BH₃ torsion in trifluorophosphine borane: the A–E splitting

The BH₃ group of trifluorophosphine borane (SMILES [BH3-][P+](F)(F)F) turns about its B–P bond. In cm⁻¹, on 2π-periodic functions,

H = −4.12 d²/dφ² + V, V = 972(1 − cos 3φ)/2.

V was fitted to MP2/def2-TZVP energies along a relaxed scan, and F = 4.12 comes from the reduced moment of inertia; the rounded numbers define H.

H mixes the waves exp(imφ) only within a class of m modulo 3. Let E_A and E_E be the lowest levels for m ≡ 0 and m ≡ 1, and bound δ = E_E − E_A. All claims are about this model, not about experiment.

Bounds, including derived ones, are rounded outwards (lower ones down, upper ones up). Widths, ratios and the difference of two Ritz values come from the printed numbers.

With c = cos 3φ, V = 486 − 486c ≥ 0. The positive function exp(bc) has local energy Hψ/ψ = V + 37.08(bc − b²(1 − c²)). At b = 2.43 that is 267.0463 − 395.8956c + 218.9537c², least at c = 0.904, so by Barta's inequality both levels are at least 88.08.

In plane waves the diagonal is 4.12m² + 486, and m is coupled to m ± 3 by −243. For E_E keep the 5 waves m = −5, −2, 1, 4, 7, whose diagonal entries are 589, 502.48, 490.12, 551.92, 687.88. The lowest eigenvector of this block is about (0.277, 0.552, 0.626, 0.440, 0.183), and gives E_E ≤ 105.0.

Since V ≥ 0 and E_E ≤ 105, on the omitted waves H − E_E is at least the diagonal matrix 4.12m² − 105, which is 158.68 at m = −8 and 307 at m = 10, and larger beyond. Eliminating them (a Schur complement) therefore takes at most Σₘ H_am H_mb/(4.12m² − 105) from the block, as a matrix in a and b. The corners lose 243²/158.68 = 372.13 at m = −5 and 243²/307 = 192.34 at m = 7. With 20.3 subtracted from its diagonal, the lowered block has the positive pivots 196.6, 181.8, 145.0, 124.4, 0.49. So E_E ≥ 20.3.

Keeping more waves of least |m| in each class gives (fewer than 3 do not bound δ, and are left out):

waves | E_A | E_E | δ | width/final δ | time
3 | ≤ 160.4 | ≤ 163.8 | no bound | – | 3 ms
5 | [60.0, 103.3] | [20.3, 105.0] | [−83, 45] | 5.1×10⁷ | 20 ms
7 | [91.4, 93.6] | [90.6, 94.0] | [−3.0, 2.6] | 2200000 | 30 ms
9 | [92.513, 92.599] | [92.48, 92.64] | [−0.12, 0.13] | 100000 | 50 ms
11 | [92.5440, 92.5461] | [92.5433, 92.5474] | [−0.0028, 0.0034] | 2500 | 70 ms
13 | [92.544584, 92.544615] | [92.544577, 92.544646] | [−4×10⁻⁵, 7×10⁻⁵] | 44 | 80 ms
15 | [92.54459083, 92.54459112] | [92.54459325, 92.54459399] | [2.1×10⁻⁶, 3.2×10⁻⁶] | 0.44 | 100 ms
17 | [92.5445908794, 92.5445908812] | [92.5445933873, 92.5445933925] | [2.5061×10⁻⁶, 2.5131×10⁻⁶] | 0.0028 | 100 ms
19 | [92.544590879686, 92.544590879694] | [92.544593388081, 92.544593388106] | [2.508387×10⁻⁶, 2.508420×10⁻⁶] | 1.3×10⁻⁵ | 200 ms

With 3 waves the omitted floor, 148.32 at |m| = 6, is not above the rounded upper bound 160.4, so E_A has no Schur bound. Barta's bound misses E_A by 4.5, or 1800000 times δ, and the Schur bound overtakes it with 7 waves. The two levels' brackets separate with 15 waves. The difference of two Ritz values is no bound: with 13 waves it is 3.1×10⁻⁵. For trifluorophosphine borane the splitting is 75.199 to 75.201 kHz, 6.09×10⁻⁷ of the free rotor's value 4.12 cm⁻¹.

Changing one thing at a time:

change | waves | E_A | δ | lower end/2.508387×10⁻⁶
BD₃ (F = 2.14) | 25 | [67.185, 67.186] | [7.712×10⁻¹⁰, 7.713×10⁻¹⁰] | 0.000307
BT₃ (F = 1.48) | 29 | [56.047, 56.048] | [2.242×10⁻¹², 2.243×10⁻¹²] | 8.94×10⁻⁷
coefficient 972 lowered to 830 | 19 | [85.331, 85.332] | [1.050×10⁻⁵, 1.051×10⁻⁵] | 4.19
coefficient 972 raised to 1100 | 21 | [98.605, 98.606] | [7.471×10⁻⁷, 7.472×10⁻⁷] | 0.298

Here H is Mathieu's operator with q = 972/37.08 ≈ 26.2136. The deep-well formula 222.48·√(2/π)·q^(3/4)·exp(−4√q) gives 2.624×10⁻⁶, which is 1.05 times the certified 2.508387×10⁻⁶.

Gaps and ratios use the printed bounds unless stated. Intermediate decimals and uncertified values are each rounded from full precision. The final splitting is the row with 19 waves.